Thermal magnetization of the spin-½ XY ferromagnet in a field on the chain at T = 4

The infinite chain has a site at each integer. Bonds join sites that differ by 1. Each site has Pauli matrices X, Y, Z, and H is the sum of −XᵢXⱼ − YᵢYⱼ over bonds and −Zᵢ over sites. Bound ⟨Z₁⟩, where spin 1 is on the site at 0, in any equilibrium state at temperature T = 4 that has all of H's symmetries.

Bounds are rounded outwards (lower ones down, upper ones up), unless marked "about". Gaps come from the printed numbers.

In equilibrium no local operator a can lower the free energy, which gives the energy–entropy balance ⟨a†[H,a]⟩/T ≥ ⟨a†a⟩ ln(⟨a†a⟩/⟨aa†⟩). The right side is convex, and so at least its tangent (1 + t)⟨a†a⟩ − c⟨aa†⟩ whenever c ≥ eᵗ.

Let spins 2, 3 and 4 be those at positions 1, −1 and 2. Then [H, X₁] = 2iZ₁Y₂ + 2iZ₁Y₃ − 2iY₁ and [H, Z₁] = 2iY₁X₂ + 2iY₁X₃ − 2iX₁Y₂ − 2iX₁Y₃, and so on. Symmetry, with complex conjugation, reduces the averages needed below to m₁ = ⟨Z₁⟩, m₂ = ⟨X₁X₂⟩, m₃ = ⟨Z₁Z₂⟩, m₄ = ⟨Z₁X₂X₃⟩, m₅ = ⟨X₂X₃⟩ and m₆ = ⟨X₁X₂Z₃⟩. Each inequality is scaled to whole numbers.

For a lower bound:
a = Z₂ + X₁X₂ + Z₁ + Z₁Z₂ has ⟨a†a⟩ = 4 + 4m₁ − 2m₂ + 2m₃, ⟨aa†⟩ = 4 + 4m₁ − 2m₂ + 2m₃ and ⟨a†[H,a]⟩ = 4m₁ + 20m₂ − 8m₄ − 8m₅ + 16m₆, and with t = 0, c = 1 gives m₁ + 5m₂ − 2m₄ − 2m₅ + 4m₆ ≥ 0.
a = X₂ + iY₂ + X₁ + iY₁ has ⟨a†a⟩ = 4 − 4m₁ + 4m₂, ⟨aa†⟩ = 4 + 4m₁ + 4m₂ and ⟨a†[H,a]⟩ = −8 + 16m₁ + 8m₂ − 8m₃ + 8m₄, and with t = 0, c = 1 gives −1 + 6m₁ + m₂ − m₃ + m₄ ≥ 0.
a = X₂ + iY₂ + Z₁X₂ + iZ₁Y₂ has ⟨a†a⟩ = 4 − 4m₃, ⟨aa†⟩ = 4 + 8m₁ + 4m₃ and ⟨a†[H,a]⟩ = −8 + 32m₂ + 8m₃, and with t = 1/8, c = 17/15 gives −59 + 272m₁ + 240m₂ + 331m₃ ≥ 0.
a = X₁X₂ + iX₁Y₂ + iY₁X₂ − Y₁Y₂ has ⟨a†a⟩ = 4 − 8m₁ + 4m₃, ⟨aa†⟩ = 4 + 8m₁ + 4m₃ and ⟨a†[H,a]⟩ = −16 + 32m₁ + 16m₂ − 16m₃ − 16m₆, and with t = −1/8, c = 23/26 gives −103 + 574m₁ + 104m₂ − 103m₃ − 104m₆ ≥ 0.
a = X₂ + iY₂ + X₁Z₂ + iY₁Z₂ has ⟨a†a⟩ = 4 − 4m₁ + 4m₂, ⟨aa†⟩ = 4 + 4m₁ − 4m₂ and ⟨a†[H,a]⟩ = 16m₂ + 8m₅ − 8m₆, and with t = 1/2, c = 5/3 gives 1 + 19m₁ − 13m₂ + 3m₅ − 3m₆ ≥ 0.
Added with weights 183, 367, 2, 3, 155, these make −639 + 7596m₁ + 59m₂ − 14m₃ + m₄ + 99m₅ − 45m₆ ≥ 0. As no m exceeds 1 in size, m₁ ≥ 421/7596, about 0.055.

For an upper bound:
a = Z₂ + Z₁ − Z₁Z₂ has ⟨a†a⟩ = 3 − 4m₁ + 2m₃, ⟨aa†⟩ = 3 − 4m₁ + 2m₃ and ⟨a†[H,a]⟩ = 16m₂ − 16m₆, and with t = 0, c = 1 gives m₂ − m₆ ≥ 0.
a = X₂ + X₁Z₂ − iY₁ − iZ₁Y₂ has ⟨a†a⟩ = 4 + 4m₃, ⟨aa†⟩ = 4 − 4m₃ and ⟨a†[H,a]⟩ = 16m₂, and with t = 1/4, c = 9/7 gives 1 + 28m₂ − 71m₃ ≥ 0.
a = X₂ − X₁ + iY₁Z₂ − iZ₁Y₂ has ⟨a†a⟩ = 4 + 4m₃, ⟨aa†⟩ = 4 − 8m₂ − 4m₃ and ⟨a†[H,a]⟩ = 8 + 16m₁ + 16m₂ + 8m₃, and with t = 1, c = 11/4 gives 5 + 4m₁ − 18m₂ − 17m₃ ≥ 0.
a = X₁X₂ − iX₁Y₂ − iY₁X₂ − Y₁Y₂ has ⟨a†a⟩ = 4 + 8m₁ + 4m₃, ⟨aa†⟩ = 4 − 8m₁ + 4m₃ and ⟨a†[H,a]⟩ = 16 + 32m₁ + 16m₂ + 16m₃ + 16m₆, and with t = 3/2, c = 9/2 gives 3 − 12m₁ + m₂ + 3m₃ + m₆ ≥ 0.
Added with weights 79, 1, 10, 79, these make 288 − 908m₁ + 6m₂ − 4m₃ ≥ 0. As no m exceeds 1 in size, m₁ ≤ 149/454, about 0.328.

Imposing this for every a on k connected sites, at 12 equally spaced t up to ±1.1, with stationarity and positive density matrices on k + 1 sites, is a semidefinite program. Gaps are relative to a 14-site cluster's uncertified 0.22.
k | shapes of k sites | unknown averages | m₁ ≥ | m₁ ≤ | gap | time
1 | 1 | 3 | −0.133 | 0.424 | 253% | 0.1 s
2 | 1 | 8 | 0.117 | 0.306 | 86% | 0.1 s
3 | 1 | 23 | 0.166 | 0.271 | 48% | 0.7 s
4 | 1 | 71 | 0.188 | 0.250 | 28% | 32 s

At k = 3, the range is [−1.000, 1.000] without the balance inequalities, [0.165, 0.455] with only the negative t, [0.136, 0.271] with only the positive t, and [0.162, 0.278] with four t up to ±0.9. Leaving out stationarity changes neither end by as much as 0.001. At other temperatures, with the t spaced to suit, it is [0.058, 0.066] at T = 16, [0.106, 0.136] at T = 8, [0.185, 0.459] at T = 2 and [0.124, 0.583] at T = 1.